Bound states of a waveguide junction with three leads

· · · A · B C ·
· · · D E F G H
← I J K · · · ↓
· L M N · · · ·
← O · P · · · ·

A to P are unit squares. Each arrow continues its row or column to infinity. With hard walls, bound the eigenvalues λₙ of −∇² below the continuum.

Bounds are rounded outwards (lower ones down, upper ones up). Gaps and binding energies come from the printed numbers.

The leads are 1 wide, so the continuum's edge is π² = 9.869604. Hersch's method gives each shared border its own number p, and adds p∫ψ² over that border to the energy on one side and −p∫ψ² on the other, which changes nothing in total. Each piece then separates into intervals with these Robin coefficients at their ends (∞ at walls), and λ₁ is at least the lowest piece's level. The table gives each interval's two coefficients and its ground state, with rounded constants and coordinates measured within the piece, and adds up the exact levels, each rounded down.

piece | x ends: ground state | y ends: ground state | level ≥
A | (∞, ∞): sin(πx) | (−2.63, ∞): sinh(2.60(1−y)) | 9.86 − 6.77 = 3.09
B | (∞, 0.71): sin(1.92x) | (−1.2, ∞): sinh(0.790(1−y)) | 3.70 − 0.63 = 3.07
C | (−0.71, ∞): sin(0.906(1−x)) | (−0.11, ∞): sin(1.50(1−y)) | 0.82 + 2.24 = 3.06
D | (∞, 2.59): sin(2.40x) | (−1.66, 2.63): sinh(1.63(1−y) + 0.72) | 5.73 − 2.66 = 3.07
E | (−2.59, 1.05): cosh(2.60(1−x) + 0.43) | (∞, ∞): sin(πy) | −6.78 + 9.86 = 3.08
F | (−1.05, 0.44): cosh(1.15(1−x) + 0.40) | (∞, 1.2): sin(2.09y) | −1.32 + 4.37 = 3.05
G | (−0.44, 1.77): sin(0.616(1−x) + 0.33) | (∞, 0.11): sin(1.64y) | 0.37 + 2.68 = 3.05
H | (−1.77, ∞): sinh(1.64(1−x)) | (2.61, ∞): sin(2.40(1−y)) | −2.70 + 5.75 = 3.05
I | (2.61, −0.54): sin(0.622x + 0.23) | (0.1, ∞): sin(1.63(1−y)) | 0.38 + 2.66 = 3.04
J | (0.54, 0.24): cos(0.845x − 0.57) | (−0.06, ∞): sin(1.53(1−y)) | 0.71 + 2.34 = 3.05
K | (−0.24, ∞): sin(1.40(1−x)) | (0.04, 1.66): sin(1.05(1−y) + 0.56) | 1.96 + 1.09 = 3.05
L | (∞, −0.17): sin(1.45x) | (1.77, −0.1): sin(0.968y + 0.50) | 2.11 + 0.93 = 3.04
M | (0.17, 0.32): cos(0.683x − 0.24) | (∞, 0.06): sin(1.61y) | 0.46 + 2.58 = 3.04
N | (−0.32, ∞): sin(1.34(1−x)) | (2.63, −0.04): sin(1.13y + 0.41) | 1.78 + 1.27 = 3.05
O | (2.61, ∞): sin(2.40(1−x)) | (∞, −1.77): sinh(1.64y) | 5.75 − 2.70 = 3.05
P | (∞, ∞): sin(πx) | (∞, −2.63): sinh(2.60y) | 9.86 − 6.77 = 3.09

The leads at H, I and O, with p = −2.61, have π² − 2.61² ≥ 3.05. So λ₁ ≥ 3.04.

Cutting off a lead 1.5 widths down with a Robin wall of coefficient κ leaves a tail that costs at least its threshold minus κ². So λₙ is at least the smaller of that and the cut region's n-th level, which finite elements bound by Lehmann–Goerisch. The same functions, with tails that decay at the rate κ, give upper bounds. Binding is the edge minus the upper bound.

n | κ | lower | upper | binding/edge | gap/binding
1 | 2.568 | 3.26968 | 3.26971 | 66.9% | 0.00045%
2 | 2.32 | 4.48269 | 4.48273 | 54.6% | 0.00074%
3 | 1.992 | 5.89763 | 5.89770 | 40.2% | 0.0018%
4 | 1.401 | 7.90348 | 7.90387 | 19.9% | 0.020%
5 | 1.012 | 8.84469 | 8.84501 | 10.4% | 0.031%
6 | 0.9755 | 8.91725 | 8.91758 | 9.65% | 0.035%

Neumann cuts 0.5 widths down the leads leave level 7 at or above 9.903, so exactly six levels lie below the edge. The maps give the trial probabilities in percent (uncertified), with the sign of ψ, or ± where both signs matter.

n = 1, with under 1% in the leads:
 ·  · <1  · <1 <1  ·
 ·  ·  1 <1 <1 <1 <1
11 27 11  ·  ·  ·  ·
11 28 11  ·  ·  ·  ·
<1  · <1  ·  ·  ·  ·

n = 2, with under 1% in the leads:
  ·   ·  <1   · +21 +22   ·
  ·   ·  <1  +1 +27 +28  +1
 <1  <1  <1   ·   ·   ·   ·
 <1  <1  <1   ·   ·   ·   ·
 <1   ·  <1   ·   ·   ·   ·

n = 3, with 2% in the leads:
  ·   ·  <1   ·  <1  <1   ·
  ·   ·  −3  <1  <1  <1  <1
+19  ±7 −20   ·   ·   ·   ·
+21  ±8 −17   ·   ·   ·   ·
 +2   ·  −1   ·   ·   ·   ·

n = 4, with under 1% in the leads:
  ·   ·  +6   ·  <1  <1   ·
  ·   · +51 +15  +1  −1  <1
 +2  ±1 +10   ·   ·   ·   ·
 +1  −4  −7   ·   ·   ·   ·
 <1   ·  −1   ·   ·   ·   ·

n = 5, with 15% in the leads:
  ·   ·  <1   ·  −6  ±2   ·
  ·   ·  <1  −2 −10 +19 +30
 +2  +2  +1   ·   ·   ·   ·
 −3  −1  −2   ·   ·   ·   ·
 −5   ·  <1   ·   ·   ·   ·

n = 6, with 18% in the leads:
  ·   ·  <1   ·  −1  <1   ·
  ·   ·  +2  <1  −1  +4  +7
 −8  −7  <1   ·   ·   ·   ·
+17  ±2  +3   ·   ·   ·   ·
+29   ·  +1   ·   ·   ·   ·